Local-energy lower bounds in the Pᵉ sector of (π⁻, μ⁻, ⁴He)

Particle 1 is a pion of mass 1.321, 2 is a muon of mass 1, and 3 is a ⁴He nucleus of mass 35.28, idealized as nonrelativistic point charges in continuous space. With ħ, e and the muon's mass set to 1,
H = p₁²/2.642 + p₂²/2 + p₃²/70.56 − 2/r₁ − 2/r₂ + 1/r₁₂,
where r₁ and r₂ are measured from particle 3 and p₃ = −p₁ − p₂.
The Pᵉ sector has L = 1 and even parity. It has no s orbitals, so its continuum starts at E∞ = −0.63666129…, the 2p energy of (π⁻, ⁴He), whose reduced mass is about 1.273. Bound the bottom E₁ of its spectrum from below without knowing any higher level, with gaps relative to the binding energy B = E∞ − E₁.

Bounds and the final range are rounded outwards (lower ends down, upper ends up). Gaps come from the printed numbers.

Barta's inequality. Every function of the sector with L_z = 1 is A times a function of r₁, r₂, r₁₂, with wⱼ = xⱼ + iyⱼ and A = w₁z₂ − z₁w₂. Take φ = N exp(−S) with N = A, which needn't be normalizable. Writing ψ = φf gives ⟨H⟩ = ∫ |φ|² Σᵢ|∇ᵢf|²/(2mᵢ) + ⟨Hφ/φ⟩, so E₁ is at least the infimum of the local energy Hφ/φ = V + Σᵢ(ΔᵢS − |∇ᵢS|² + 2∇ᵢS·∇ᵢN/N)/(2mᵢ), as the kinetic energy annihilates N. The poles of the potential V cancel if S's slope in each distance is exactly that pair's reduced mass times its attraction, divided by 1 plus the order of N's zero where that pair meets, here 1.2733226 × 2/2, (882/907) × 2/2 and −(1321/2321) × 1/2. That gives S₀ ≈ 1.27332r₁ + 0.972437r₂ − 0.284576r₁₂ and, with θᵢ the angle at particle i,
Hφ/φ ≈ −1.194 + 0.274 cos θ₁ + 0.277 cos θ₂ − 0.035 cos θ₃.
This is least on a straight line, since a stationary triangle would need all three cosines' coefficients to share a strict sign. With particle 1, 2 or 3 in the middle it is −1.226, −1.232 or −0.608, so E₁ ≥ −1.232. Dropping the repulsion and p₃² gives −1.1605, which is better. From above, 126 Hylleraas terms give E₁ ≤ −0.80739, which sets the scale B ≈ 0.1707.

Cubic corrections. Take S = S₀ + P/(ℓ² + r₁² + r₂²) with ℓ = 3, where the cubic P leaves those slopes unchanged wherever two particles meet. Hφ/φ is concave in P, so the best P solves a convex problem. Its terms were dropped one at a time, always the one least missed on a sample of triangles. The table admits them in the reverse order, and gives the best bound so far:
term added | E₁ ≥ | gap/B
r₂² | −1.232 | 2.5
r₂(r₁² − r₁₂²) | −1.232 | 2.5
r₁³ | −1.196 | 2.3
r₂³ | −1.123 | 1.8
[r₁r₂(r₁ + r₂ − r₁₂) + r₁₂(r₁² + r₂²)/2] | −1.099 | 1.7
r₁(r₂² − r₁₂²) | −1.045 | 1.4
r₁₂³ | −0.938 | 0.77
r₁² | −0.8864 | 0.46
r₁₂² | −0.8818 | 0.44
r₁₂(r₁² − r₂²) | −0.8813 | 0.43
With all the terms, ℓ = 1 gives −0.8999, ℓ = 6 gives −0.8903 and ℓ = 10 gives −0.913.

Certificates. Clearing denominators turns Hφ/φ − E into a polynomial of degree 11, and its Bernstein coefficients are checked to be nonnegative on boxes of size and shape that cover all triangles, however large. With P's coefficients rounded, which can cost a little,
P = 0.88r₂² − 0.2r₁³ − 0.24r₂³ − 0.25r₂(r₁² − r₁₂²) proves E₁ ≥ −1.124;
P = 1.09r₂² − 0.498r₁³ − 0.553r₂³ − 0.197r₁₂³ − 0.231r₁(r₂² − r₁₂²) − 0.387r₂(r₁² − r₁₂²) + 0.452[r₁r₂(r₁ + r₂ − r₁₂) + r₁₂(r₁² + r₂²)/2] proves E₁ ≥ −0.939;
P = 0.83r₁² + 0.88r₂² − 0.39r₁³ − 0.39r₂³ − 0.13r₁₂³ − 0.22r₁(r₂² − r₁₂²) − 0.28r₂(r₁² − r₁₂²) + 0.28[r₁r₂(r₁ + r₂ − r₁₂) + r₁₂(r₁² + r₂²)/2] proves E₁ ≥ −0.8904. On a few triangles, the local energy of S₀ compares as follows with that for the last P, whose three parts use the unrounded slopes:
r₁, r₂, r₁₂ | Hφ/φ for S₀ | S's three slopes | V | terms linear in S | quadratic term | Hφ/φ
1, 2, 1 | −1.227 | 1.30, 0.909, −0.191 | −2.0000 | 2.2864 | −1.1705 | −0.8841
1, 2, 3 | −0.608 | 1.36, 1.04, −0.191 | −2.667 | 2.948 | −0.879 | −0.598
1, 5, 6 | −0.608 | 1.33, 0.731, −0.0663 | −2.233 | 2.342 | −0.834 | −0.725
2, 1, 1 | −1.232 | 1.18, 1.02, −0.200 | −2.000 | 2.293 | −1.175 | −0.882
2, 3, 4 | −0.755 | 1.25, 0.880, −0.0964 | −1.417 | 1.413 | −0.876 | −0.880
3, 4, 5 | −0.808 | 1.17, 0.795, −0.0437 | −0.967 | 0.909 | −0.809 | −0.867
5, 2, 4 | −1.050 | 0.931, 1.01, −0.0662 | −1.150 | 1.245 | −0.866 | −0.771
6, 8, 10 | −0.808 | 1.11, 0.699, 0.0160 | −0.483 | 0.429 | −0.749 | −0.803

What holds the cubic bound down at ℓ = 3. The dual optimum (uncertified) is a distribution over the triangles where Hφ/φ is least. Each row merges nearby triangles and shows the heaviest:
weight | r₁, r₂, r₁₂
68% | 2.30, 2.91, 4.24
13% | infinitely large, as 1.00 : 1.00 : ≈ 0 (flat)
9% | 0.37, 2.46, 2.09 (flat)
7% | 1.91, 0.78, 1.13 (flat)
3% | infinitely large, as 1.00 : ≈ 0 : 1.00 (flat)
< 1% | all others

Higher degrees. Take S = S₀ + P/(ℓ² + r₁² + r₂²)ⁿ, with P of degree 2n + 1 and ℓ from a coarse scan:
n | coefficients | ℓ | E₁ ≥ | gap/B | seconds
1 | 10 | 3 | −0.8813 | 0.43 | 1
2 | 40 | 3 | −0.8177 | 0.060 | 7
3 | 98 | 3 | −0.80889 | 0.0088 | 60
So −0.80889 ≤ E₁ ≤ −0.80739. The binding energy lies between 0.17072 and 0.17223.